The Hartree–Fock weight in quartet LiGe, from energy moments

LiGe has a bond of 2.40 Å, with z pointing from Li to Ge. Ĥ is the Coulomb Hamiltonian of 5 electrons (30 more are frozen) in 8 orbitals: 8σ² 9σ¹ 4π² of Hartree–Fock (ROHF) in cc-pVTZ, and the 4 virtual combinations closest to the ANO-RCC-MB space. Its rounded integrals define a finite-basis problem, not the continuum one. Energies are in mEh, with totals counted from E(ROHF) = −2082.837 Eh. The spin-averaged Fock levels are 8σ −513 (79% on Ge), 9σ −98 (89% on Ge), 4π −71 (86% on Ge), 10σ 12 (97% on Li), 5π 99 (86% on Li) and 11σ 213 (71% on Li). Percentages are uncertified weights of orbitals on atoms and, below, of vectors in excitations i → a of the ROHF determinant (only the largest are listed).

ψ is the lowest of 144 ⁴A₂ states (in C₂v), with energy E₀. Bound w = |⟨Φ|ψ⟩|², for the ROHF determinant Φ, from its Lanczos coefficients a_k (diagonal) and b_k, which encode its energy moments, and a sharp floor under the second level. Bounds are rounded outwards. Widths are taken from the printed bounds; other table entries, intermediate steps and diagnostics use unrounded values.

As exceptions, (V/D)², the share of the variance and the share of the slack come from the printed numbers.

The second ⁴A₂ level (89% 9σ → 10σ), rounded down, is β = 95. A verified Cholesky factorization of Ĥ − β plus a rank-one term proves that only ψ lies below it (this step needs the whole matrix, and is not timed below). So w is Φ's whole weight below 95. These are the heaviest excitations in ψ, each with the norm V and mean energy D of its part of ĤΦ, and the first-order weight (V/D)² (all uncertified):
excitation | coupling V | energy D | (V/D)² | weight in ψ
8σ 4π → 9σ 5π | 29 | 446 | 0.0042 | 0.0040
8σ 9σ → 4π 5π | 24 | 479 | 0.0025 | 0.0025
4π → 5π | 0 | – | 0 | 0.0023
4π² → 5π² | 19 | 397 | 0.0023 | 0.0023
9σ 4π → 10σ 5π | 15 | 418 | 0.0013 | 0.0022

Their V² make up 30% of the variance, b₁² = 81.50². With a₁ = 0, Cantelli's inequality gives w ≥ 95²/(95² + 81.50²) ≈ 0.576. Next, a₂ = 716.18, so the Ritz values are 358.09 ∓ √(358.09² + 81.50²) = −9.16 and 725.34. As E₀ is below the first, averaging (Ĥ − 725.34)² in Φ gives w ≤ (81.50² + 725.34²)/734.50² ≈ 0.988 (Gauss). For the other side, the pivots of the Lanczos matrix minus β start from d₁ = −95, with d₂ = 716.18 − 95 + 81.50²/95 = 691.1. Closing the chain with a* = β + b₂²/d₂ = 95 + 282.36²/691.1 = 210.4 makes β an eigenvalue, with the levels −17.3, 95 and 848.9 (Gauss–Radau) and the lowest eigenvector (1, −0.2126, 0.2637). No spectrum with these moments has less weight below β (Chebyshev–Markov–Stieltjes), so w ≥ 1/(1 + 0.2126² + 0.2637²) ≈ 0.897.

Repeating this for 10 steps (0.5 ms to find a_k and b_k), the lowest levels also enclose E₀ (Lehmann, Ritz). The last column uses the uncertified w = 0.97483:
k | a_k | b_k | d_k | a* | E₀ ≥ | E₀ ≤ | w ≥ | w ≤ | width/(1 − w)
1 | 0 | 82 | −95 | 25 | −70.0 | 0 | 0.576 | 1 | 17
2 | 716 | 282 | 691 | 210 | −17.4 | −9.1 | 0.897 | 0.988 | 3.6
3 | 887 | 486 | 677 | 444 | −12.8 | −10.4 | 0.949 | 0.983 | 1.4
4 | 1323 | 672 | 879 | 609 | −11.63 | −10.77 | 0.965 | 0.980 | 0.60
5 | 1440 | 721 | 831 | 721 | −11.30 | −10.93 | 0.9714 | 0.9784 | 0.28
6 | 1297 | 623 | 576 | 769 | −11.20 | −11.03 | 0.9732 | 0.9771 | 0.15
7 | 1209 | 482 | 440 | 624 | −11.167 | −11.099 | 0.9739 | 0.9758 | 0.075
8 | 1162 | 444 | 538 | 462 | −11.148 | −11.124 | 0.97447 | 0.97522 | 0.030
9 | 1132 | 711 | 671 | 849 | −11.142 | −11.130 | 0.97465 | 0.97505 | 0.016
10 | 1634 | 736 | 785 | 785 | −11.1390 | −11.1336 | 0.97475 | 0.97496 | 0.0083

At k = 3, 76% of the slack is in the lower bound, whose spectrum puts 0.038 at 95. The true second level has 0.0026, and the heaviest excited levels have 0.0026 at 95 (89% 9σ → 10σ), 0.0040 at 136 (82% 4π → 5π) and 0.0049 at 394 (35% 8σ 4π → 9σ 5π), uncertified. Lowering β to 42 or 10 would leave w ≥ 0.876 or 0.565. Knowing E₀ = −11.14 would give Eckart's w ≥ 95/106.14 ≈ 0.895, and Gordon's w ≤ 1/(1 + (11.14/81.50)²) ≈ 0.982, and then [0.964, 0.978] at k = 2, [0.9718, 0.9765] at k = 3 and [0.9737, 0.9757] at k = 4.

Varying Li–Ge, with new orbitals each time:
Li–Ge | b₁ | a₂ | b₂ | β | w ≥ (Cantelli) | w at k = 2 | w later | heaviest excitation
2.10 Å | 82 | 745 | 284 | 103 | 0.613 | [0.912, 0.989] | [0.9768, 0.9797] at k = 6 | 0.39% 8σ 4π → 9σ 5π
2.40 Å | 82 | 716 | 282 | 95 | 0.576 | [0.897, 0.988] | [0.9732, 0.9771] at k = 6 | 0.40% 8σ 4π → 9σ 5π
2.80 Å | 81 | 682 | 273 | 77 | 0.477 | [0.862, 0.987] | [0.9685, 0.9721] at k = 7 | 0.35% 9σ 4π → 10σ 5π
3.20 Å | 79 | 654 | 256 | 59 | 0.360 | [0.818, 0.987] | [0.9622, 0.9662] at k = 8 | 0.58% 9σ 4π → 5π 11σ
3.80 Å | 79 | 643 | 183 | 41 | 0.213 | [0.818, 0.986] | [0.9570, 0.9605] at k = 10 | 0.96% 9σ 4π → 10σ 5π